The occupation of 4bu in hydrazine from energy bounds alone

Hydrazine, H₄N₂, has the SMILES NN, whose order numbers its heavy atoms. The conformer taken has these (x, y, z) in Å and their images under x → −x and (y, z) → (−y, −z): N1 (0, −0.10, −0.74), H on N1 (0.80, 0.46, −1.05). Ĥ is the Coulomb Hamiltonian of 10 electrons (8 more are frozen) in 8 orbitals: 1au² 3ag² 1bg² 3bu² 4ag² of Hartree–Fock (RHF) in cc-pVDZ, and the span of their 3 most occupied MP2 natural virtuals. Its rounded integrals define a finite-basis problem, not the continuum one. Energies are in mEh, with totals counted from E(RHF) = −111.180 Eh. The Fock levels are 1au −684 (39% on H), 3ag −571, 1bg −556 (47% on H), 3bu −536, 4ag −360, 4bu 545, 2bg 679 (53% on H) and 2au 687 (61% on H). Percentages are uncertified weights of orbitals on atoms (all H together) and, below, of vectors in excitations i → a of the RHF determinant (only the largest are listed).

ψ is the lowest of 312 ¹Ag states (in C₂h), and A is the occupation of 4bu, the number of electrons in that orbital. Operators are projected on these states. Enclose ⟨A⟩ in ψ from the concavity of the lowest energy of Ĥ + λA, using a sharp floor under the second level and these trial states, found anew at each λ in fixed orbitals: configuration interaction truncated by excitation rank. Bounds are rounded outwards. Widths are taken from the printed bounds; other table entries, intermediate steps and diagnostics use unrounded values.

As exceptions, the worked example's bounds on ⟨A⟩, its δ, each λ* and ratios quoted in the text come from the printed numbers. The Ritz bound U is rounded up, and Temple's L down.

The RHF value is 0. A's spectrum lies between A₋ = 0 and A₊ = 2. With ψ as a trial state, the lowest ¹Ag level of Ĥ + λA obeys E₀(λ) ≤ E₀(0) + λ⟨A⟩. So ⟨A⟩ is enclosed by a Ritz bound U ≥ E₀(0) and Temple's L = E − σ²/(β − E) ≤ E₀(±λ), where E and σ are a trial state's mean energy and spread. β is the second level (at λ = 0, 91% 3bu → 4bu) rounded down, and is proved by an untimed Cholesky factorization after lifting the lowest state. λ is in mEh.

CISDT (121 functions) has U = −54.74. At λ = 500, L = −45.681 − 50.597²/(889 + 45.681) > −48.43, so ⟨A⟩ ≥ (−48.43 + 54.74)/500 ≈ 0.012. At λ = −200, L = −62.258 − 65.892²/(328 + 62.258) ≈ −73.39, so ⟨A⟩ ≤ (−54.74 + 73.39)/200 ≈ 0.094.
λ | E | σ | β | L | ⟨A⟩
−1000 | −1115.53 | 180 | −898 | −1264.07 | ≤ 1.210
−500 | −138.73 | 164 | −86 | −649.19 | ≤ 1.189
−200 | −62.26 | 65.9 | 328 | −73.39 | ≤ 0.094
−100 | −57.96 | 61.8 | 441 | −65.62 | ≤ 0.109
−50 | −56.25 | 60.2 | 495 | −62.82 | ≤ 0.162
0 | −54.74 | 58.8 | 549 | −60.47 | –
100 | −52.21 | 56.4 | 654 | −56.73 | ≥ −0.020
200 | −50.14 | 54.6 | 757 | −53.84 | ≥ 0.004
500 | −45.68 | 50.6 | 889 | −48.43 | ≥ 0.012
1000 | −41.21 | 46.7 | 903 | −43.52 | ≥ 0.011
2000 | −36.56 | 42.9 | 915 | −38.50 | ≥ 0.008

Summed over excited states, the uncertified curvature −E₀″(0) is χ = 2×0.0600²/1179 (42% 3ag 4ag → 4bu²) + 2×0.0783²/1387 (29% 3bu² → 4bu²) + 2×0.0938²/1447 (24% 3ag² → 4bu²) + 2×0.0675²/1686 (25% 1bg² → 2au²) + … ≈ 7.18×10⁻⁵. If the uncertainty δ = U − L(0) = 5.73 and χ stayed constant, ±λ would give a width of 2δ/λ + χλ, which is least, 0.057, at λ* = √(11.46/(7.18×10⁻⁵)) ≈ 400. At the two best λ, though, E − L is 2.7 and 11. Of the actual 0.082, rounding aside, about 65% comes from the errors of L, 26% from curvature and the rest from the error of U. Upper bounds E cannot replace L: doing so at λ = ±20 would claim [0.02765, 0.02899], and miss the true 0.02975.

For each trial space, trying round λ in a range set by λ*, the excitation gap and A's spread, and with the width in units of 0.0298, the distance from RHF's 0 to the uncertified true 0.0298:
trial | dimension | ms each | δ | λ* | best λ tried | lower | upper | width
RHF | 1 | <0.1 | 180 | 2200 | 5000, −200 | A₋ | 1.6 | 54
CISD | 40 | 0.2 | 6.6 | 430 | 500, −200 | 0.011 | 0.104 | 3.1
CISDT | 121 | 0.5 | 5.7 | 400 | 500, −200 | 0.012 | 0.094 | 2.8
CISDTQ | 241 | 2 | 0.050 | 37 | ±50 | 0.0272 | 0.0329 | 0.19
CISDTQ5 | 295 | 3 | 0.041 | 34 | ±50 | 0.0273 | 0.0327 | 0.18

From CISDT to CISDTQ5, δ shrinks 140-fold and the width 15-fold. The largest changes of occupation from RHF are 3ag −0.023, 1bg −0.015, 4bu +0.030, 2bg +0.018 and 2au +0.016 (uncertified).

Varying N1–N2 (moving its two sides rigidly), with new orbitals but λ kept near its best value above, CISDTQ5 gives:
N1–N2 | RHF value | β − U | δ | λ | lower | upper
1.30 Å | 0 | 824 | 0.017 | ±50 | 0.0148 | 0.0169
1.49 Å | 0 | 605 | 0.041 | ±50 | 0.0273 | 0.0327
1.60 Å | 0 | 497 | 0.066 | 50, −20 | 0.0388 | 0.0477
1.80 Å | 0 | 344 | 0.15 | 50, −20 | 0.071 | 0.094

So ⟨A⟩ rises at each step from 1.30 Å to 1.80 Å.